Casimir bounds for Fe₆Ni₄ as a three-armed dendrimer

Sites 1, 2, 3, 4 are Ni²⁺ (s = 1); sites 5…10 are Fe³⁺ (s = 5/2). H = Σ J Sᵢ·Sⱼ over 9 bonds (model values, cm⁻¹):
J = 40 on 2–5, 2–6, 3–7, 3–8, 4–9, 4–10
J = −8 on 1–2, 1–3, 1–4
Bound E₀, the lowest of its 3,779,136 energies, by splitting H into solvable pieces.

Bounds are rounded outwards (lower ones down, upper ones up). Gaps, the slack and its shares come from the printed numbers.

If H is a sum of pieces, E₀ is at least the sum of their lowest eigenvalues. S(A) sums the spins on the sites A, so S(A)² = Σ s(s+1) + 2Σ Sᵢ·Sⱼ. Two such spins of sizes a and b, coupled to c (written a ⊗ b → c), have S(A)·S(B) = [c(c+1) − a(a+1) − b(b+1)]/2. Images are under the 48 symmetries generated by (9 10), (7 8), (3 4)(7 9)(8 10), (5 6) and (2 3)(5 7)(6 8).

Minimizing each bond, E₀ ≥ −3×8×1×1 − 6×40×1×(5/2 + 1) = −864. That would need S₂·S(5,6) = −2×3.5 = −7, below its minimum −6.

A star is a site with some of its neighbours. A linear program shares the couplings among stars:
  40 S₂·S(5,6) ≥ −40×1×(5 + 1) = −240; likewise S₃·S(7,8) and S₄·S(9,10)
  −8 S₁·S₂ ≥ −8×1×1 = −8; likewise S₁·S₃ and S₁·S₄
So E₀ ≥ −3×240 − 3×8 = −744.

Any state's mean energy bounds E₀ from above. A collinear state with 5…10 down satisfies every bond and gives −6×100 − 3×8 = −624. In a coupled state Sᵢ acts as gᵢS(A) (projection theorem), with g = 1 at first. Joining A to B adds the energy K times the product S(A)·S(B), where K = Σ J gᵢgⱼ over the bonds between them:
  Align S(5,6) to 5: g = 1/2.
  Align S(7,8) to 5: g = 1/2.
  Align S(9,10) to 5: g = 1/2.
  S₃ with S(7,8), 1 ⊗ 5 → 4: product (20 − 2 − 30)/2 = −6, K = 2×40×(1/2) = 40, energy −240; g scales by (2 − 6)/20 = −1/5 and 6/5.
  S₂ with S(5,6), 1 ⊗ 5 → 4: product (20 − 2 − 30)/2 = −6, K = 2×40×(1/2) = 40, energy −240; g scales by (2 − 6)/20 = −1/5 and 6/5.
  S₄ with S(9,10), 1 ⊗ 5 → 4: product (20 − 2 − 30)/2 = −6, K = 2×40×(1/2) = 40, energy −240; g scales by (2 − 6)/20 = −1/5 and 6/5.
  S(2,5,6) with S(4,9,10), 4 ⊗ 4 → 8: product (72 − 20 − 20)/2 = 16, K = 0, energy 0; g scales by 1/2 and 1/2.
  S(2,4,5,6,9,10) with S(3,7,8), 8 ⊗ 4 → 12: product (156 − 72 − 20)/2 = 32, K = 0, energy 0; g scales by (72 + 32)/156 = 2/3 and 1/3.
  S₁ with S(2…10), 1 ⊗ 12 → 11: product (132 − 2 − 156)/2 = −13, K = −3×8×(−1/15) = 1.6, energy −20.8.
So E₀ ≤ −3×240 − 20.8 = −740.8, with S = 11.

method | certified E₀ | relative gap to −740.936
9 bonds | ≥ −864.00 | 17%
+ 16 stars | ≥ −744.00 | 0.41%
+ mixtures of S(A)², S(B)², S(A)·S(B) (0.3 s) | ≥ −744.00 | 0.41%
SDP, ⟨O†O⟩ ≥ 0 for O linear in the spins (7 moments, <0.1 s) | ≥ −1052.00 | 42%
SDP, O quadratic (86 moments, 0.1 s) | ≥ −740.980 | 0.0059%
collinear | ≤ −624.00 | 16%
coupled | ≤ −740.80 | 0.018%
matrix-product state (35 multiplets kept, S = 11, 0.9 s) | ≤ −740.936 | 0

Uncertified ⟨Sᵢ·Sⱼ⟩, averaged over images, in the matrix-product state (coupled state in brackets): 0.88 (0.87) on 1–2, −3.00 (−3.00) on 2–5. The last split's slack, −740.936 + 744 = 3.064, divides among its pieces by how far their means in that state (from unrounded correlations) exceed their minima:
piece | mean | minimum | share with images
−8 S₁·S₂ | −7.022 | −8 | 96%
40 S₂·S(5,6) | −239.957 | −240 | 4%